Replacing the long-range repulsion in a C₁₂H₁₂ non-Kekulé diradical with one square by a short-range lower bound

The molecule is C₁₂H₁₂, with the SMILES [CH2]C=C(C(=C)C=C)C1=CC([CH2])=C1. Its 12 carbons, numbered in that order, have one π orbital each, and the 12 bonds are 1–2–3–4–5, 6–7, 8–9–10–11, 3–8, 4–6, 8–12 and 10–12. The Hamiltonian is H = −t Σ hᵢⱼ + U Σ nᵢ↑nᵢ↓ + Σ Vᵢⱼ(nᵢ − 1)(nⱼ − 1), where hᵢⱼ = Σσ (c†ᵢσ cⱼσ + h.c.) hops along a bond. Here t = 2.4 eV and U = 8 eV. The geometry is idealized as flat, with bonds of 1.4 Å, regular rings, radial bonds from the rings and 120° angles in the chains; 1–2–3–4, 2–3–4–5, 2–3–8–9 and 3–4–6–7 are trans. The last sum has each pair of atoms once. At r Å apart, Vᵢⱼ is the screened form U/(2√(1 + 0.6117r²)) rounded to 0.01 eV, which at the shortest distances gives 2.70 eV at 1.40 Å, 2.17 eV at 1.98 Å and 1.87 eV at 2.42 Å.

E₀ is the lowest energy of this finite Pariser–Parr–Pople model with 12 π electrons. How much of the repulsion can a short-range model keep, while staying below it as an operator?

Bounds are rounded outwards (lower ones down, upper ones up), and the uniform repulsion W is rounded down. Errors come from the printed numbers.

Up to one-body terms the repulsion is ½Σᵢⱼ Vᵢⱼnᵢnⱼ, with Vᵢᵢ = U. Some of its rows are:
atom 1: 8.00, 2.70, 1.87, 1.31, 1.02, 1.16, 0.89, 1.66, 1.17, 1.18, 0.93, 1.67
atom 2: 2.70, 8.00, 2.70, 1.87, 1.31, 1.66, 1.16, 1.87, 1.28, 1.15, 0.89, 1.53
atom 3: 1.87, 2.70, 8.00, 2.70, 1.87, 1.87, 1.31, 2.70, 1.77, 1.42, 1.03, 1.77
atom 4: 1.31, 1.87, 2.70, 8.00, 2.70, 2.70, 1.87, 1.87, 1.53, 1.15, 0.89, 1.28
atom 5: 1.02, 1.31, 1.87, 2.70, 8.00, 1.87, 1.66, 1.66, 1.67, 1.18, 0.93, 1.17
atom 6: 1.16, 1.66, 1.87, 2.70, 1.87, 8.00, 2.70, 1.31, 1.09, 0.89, 0.72, 0.99

Put xᵢ = nᵢ − 1, so that Σxᵢ = 0; all eigenvalues below are on such neutral vectors. If V − W is positive semidefinite on them, dropping ½x·(V − W)x can only lower the energy. This is Onsager's argument, and it leaves the repulsion W and a one-body potential. The simpler model's ground state, tried in the full H, also gives an upper bound. A uniform on-site W can be as large as V's least eigenvalue, 4.589 eV, whose charge pattern is (0.06, −0.26, 0.54, −0.39, 0.11, 0.19, −0.08, −0.48, 0.25, −0.25, 0.05, 0.25). With W = 4.58 eV, the dropped term's mean in H's numerical ground state is spread over V's eigenvectors as follows.

eigenvalue v | ⟨x²⟩ along it | ½(v − 4.58)⟨x²⟩
4.589 | 0.5297 | 0.002
4.713 | 0.4822 | 0.032
4.922 | 0.4951 | 0.085
5.137 | 0.4595 | 0.128
5.374 | 0.4338 | 0.172
5.704 | 0.2560 | 0.144
6.005 | 0.3107 | 0.221
6.493 | 0.1703 | 0.163
7.443 | 0.1527 | 0.219
8.743 | 0.0769 | 0.160
11.178 | 0.0442 | 0.146

A small semidefinite program then chooses, for each of three ranges, a W that is positive semidefinite on neutral vectors and makes that mean nearly least, and V − W ⪰ 0 is checked exactly after rounding. The longest-ranged W is not shown. The table has each entry where some W isn't 0.

atom or pair | V | W on-site | W up to one bond
1 | 8.00 | 5.31 | 6.11
2 | 8.00 | 4.66 | 5.79
3 | 8.00 | 4.52 | 5.23
4 | 8.00 | 4.35 | 5.44
5 | 8.00 | 5.26 | 5.76
6 | 8.00 | 4.35 | 5.62
7 | 8.00 | 5.69 | 6.21
8 | 8.00 | 4.33 | 5.26
9 | 8.00 | 5.20 | 5.47
10 | 8.00 | 3.93 | 5.34
11 | 8.00 | 6.22 | 6.40
12 | 8.00 | 5.18 | 5.47
1–2 | 2.70 | 0 | 0.90
2–3 | 2.70 | 0 | 0.38
3–4 | 2.70 | 0 | 0.41
3–8 | 2.70 | 0 | 0.36
4–5 | 2.70 | 0 | 0.52
4–6 | 2.70 | 0 | 0.42
6–7 | 2.70 | 0 | 0.76
8–9 | 2.70 | 0 | 0.40
8–12 | 2.70 | 0 | 0.41
9–10 | 2.70 | 0 | 0.30
10–11 | 2.70 | 0 | 0.77
10–12 | 2.70 | 0 | 0.29

Each interacting model's energy is certified by Barta's inequality in Lieb's cone of spin-reflection-positive states, in about 14 s. The best determinant found, with Sᶻ = 1, gives −19.470 eV, which is 1.932 eV above the last row's upper bound. Errors are measured from that bound, as shares of this correlation energy.

W | largest eigenvalue of V − W | dropped term's mean in H's state | Σ⟨nᵢ↑nᵢ↓⟩ in the simpler model | E₀ ≥ | E₀ ≤ | lower bound's error
none (Hartree) | 11.18 | 9.283 | degenerate | −33.700 | – | 637%
uniform on-site | 6.60 | 1.472 | 1.89 | −22.996 | −21.266 | 83%
on-site | 6.37 | 1.059 | 1.82 | −22.540 | −21.315 | 59%
up to one bond | 4.61 | 0.508 | 1.77 | −21.932 | −21.380 | 27%
up to two bonds | 3.27 | 0.304 | 1.74 | −21.715 | −21.394 | 16%
all of V | 0.00 | 0.000 | 1.71 | −21.403 | −21.402 | –

Cutting V off in the fluctuations x, while keeping the one-body potential, isn't safe. Taking U alone or U and the bonds' Vᵢⱼ as W leaves least eigenvalues of −3.41 and −3.91 eV in V − W, and gives energies of about −17.577 and −21.150 eV, both above E₀.